A parabolic quantum dot with Dresselhaus coupling in a magnetic field

An electron in the continuum plane has H = ½π² + 18r² + 1.25(σ_xπ_x − σ_yπ_y) − 0.1σ_z, with π = p + 1.75(−y, x) for a field B = 3.5, Pauli matrices σ and ħ = m = e = 1. Enclose E, the lowest level with J = L_z − σ_z/2 = 3/2.

Bounds, including intermediate ones, are rounded outwards (lower ones down, upper ones up). Relative gaps and percentages come from the printed numbers.

The Fock–Darwin frequencies are Ω = √(36 + 3.0625) = 6.25 and Ω ± B/2 = 8 and 4.5. With n₊ and n₋ circular quanta, L_z = n₊ − n₋ and the energy is 6.25 + 8n₊ + 4.5n₋ − 0.1σ_z. The coupling raises n₊ while turning ↓ to ↑, with the squared element (1.25·8)²(n₊ + 1)/6.25 = 16(n₊ + 1), and raises n₋ while turning ↑ to ↓, with 5.0625(n₋ + 1). The sector is a chain with energies aᵢ and bonds bᵢ from i to i + 1:
i | n₊, n₋, spin | aᵢ | bᵢ²
0 | 1, 0, ↓ | 14.35 | 32
1 | 2, 0, ↑ | 22.15 | 5.0625
2 | 2, 1, ↓ | 26.85 | 48
3 | 3, 1, ↑ | 34.65 | 81/8
4 | 3, 2, ↓ | 39.35 | 64
5 | 4, 2, ↑ | 47.15 | 15.1875
6 | 4, 3, ↓ | 51.85 | 80
7 | 5, 3, ↑ | 59.65 | 20.25

Read as a gauge field, the coupling costs 1.5625, and the diamagnetic inequality gives H ≥ 6 − 1.5625 − 0.1 = 4.3375. Completing a square on each mode instead leaves 6.25 + 0.1 − 2 for ↓ and 6.25 − 0.1 − 1.125 for ↑, so H ≥ 4.35.

Cutting the chain gives upper bounds. For lower bounds, Cauchy–Schwarz trades each bond b of the tail for shifts −w and −b²/w of its two sites. If the tail then stays above ε, there are at most as many levels below ε as negative pivots dᵢ = aᵢ − ε − bᵢ²/dᵢ₊₁.

Keep 3 sites, with w alternating between 2.1 and 0.41 from b₂ on. Site 3 becomes 34.65 − 0.41 − 48/2.1 ≥ 11.382, and site 4 becomes 39.35 − 2.1 − (81/8)/0.41 ≥ 12.554. Every two sites these rise by 4.9 and 0.15. At ε = 11.295:
  d₂ = 15.555 − 2.1 ≈ 13.455
  d₁ = 10.855 − 5.0625/13.455 ≈ 10.4787
  d₀ = 3.055 − 32/10.4787 ≈ 0.0012
With no negative pivots, E ≥ 11.295. The plain cut at ε = 11.308 has
  d₂ = 15.542
  d₁ = 10.842 − 5.0625/15.542 ≈ 10.51627
  d₀ = 3.042 − 32/10.51627 ≈ −0.00090
With one negative pivot, E ≤ 11.308.

Keep 6 sites, with w alternating between 0.41 and 1.7 from b₅ on. Site 6 becomes 51.85 − 1.7 − 15.1875/0.41 ≥ 13.10731707, and site 7 becomes 59.65 − 0.41 − 80/1.7 ≥ 12.18117647. Every two sites these rise by 0.15 and 3.1. At ε = 11.29598660:
  d₅ = 35.8540134 − 0.41 ≈ 35.44401
  d₄ = 28.0540134 − 64/35.44401 ≈ 26.248349
  d₃ = 23.3540134 − (81/8)/26.248349 ≈ 22.96827485
  d₂ = 15.5540134 − 48/22.96827485 ≈ 13.46417425
  d₁ = 10.8540134 − 5.0625/13.46417425 ≈ 10.4780155923
  d₀ = 3.0540134 − 32/10.4780155923 ≈ 0.0000000023
With no negative pivots, E ≥ 11.29598660. The plain cut at ε = 11.29598678 has
  d₅ = 35.85401322
  d₄ = 28.05401322 − 64/35.85401 ≈ 26.268997
  d₃ = 23.35401322 − (81/8)/26.268997 ≈ 22.9685779
  d₂ = 15.55401322 − 48/22.9685779 ≈ 13.46420164
  d₁ = 10.85401322 − 5.0625/13.46420164 ≈ 10.4780161772
  d₀ = 3.05401322 − 32/10.4780161772 ≈ −0.0000000072
With one negative pivot, E ≤ 11.29598678.

In exact arithmetic, with gaps relative to the oscillator energy 6.25:
sites | first w | lower | upper | relative gap | seconds
1 | 3.1 | 11.2 | 14.4 | 0.51 | 0.04
2 | 0.41 | 11.288 | 11.380 | 0.015 | 0.04
3 | 2.1 | 11.295 | 11.308 | 0.0021 | 0.04
4 | 0.41 | 11.29597 | 11.29621 | 3.8e-5 | 0.04
5 | 1.9 | 11.295985 | 11.296001 | 2.6e-6 | 0.04
6 | 0.41 | 11.29598660 | 11.29598678 | 2.9e-8 | 0.04

The eigenstate's weights on sites 0 to 5 are about 0.7690, 0.2241, 0.0063, 5.7e-4, 8.4e-6 and 4.3e-7 (uncertified). They give ⟨σ_z⟩ ≈ −0.551. Second-order perturbation theory from site 0 gives 14.35 − 32/7.8 ≈ 10.247, which is below the best lower bound by 17% of 6.25.

The lowest level at six values of J:
J | without the coupling | lower | upper
3/2 | 14.35 | 11.29598 | 11.29599
1/2 | 6.35 | 4.60171 | 4.60172
−1/2 | 6.15 | 5.04382 | 5.04383
−3/2 | 10.65 | 8.77297 | 8.77298
−5/2 | 15.15 | 12.64270 | 12.64271
−7/2 | 19.65 | 16.59560 | 16.59561
Of these, J = 1/2 is the lowest. Any other J has n₊ ≥ 2 or n₋ ≥ 4, so its quanta carry at least 16. Completing squares with a share 0.35 of that energy absorbs the coupling, and leaves at least 6.25 + 0.65·16 + min(0.1 − 2/0.35, −0.1 − 1.125/0.35) ≥ 11.035, so J = 1/2 is the ground state.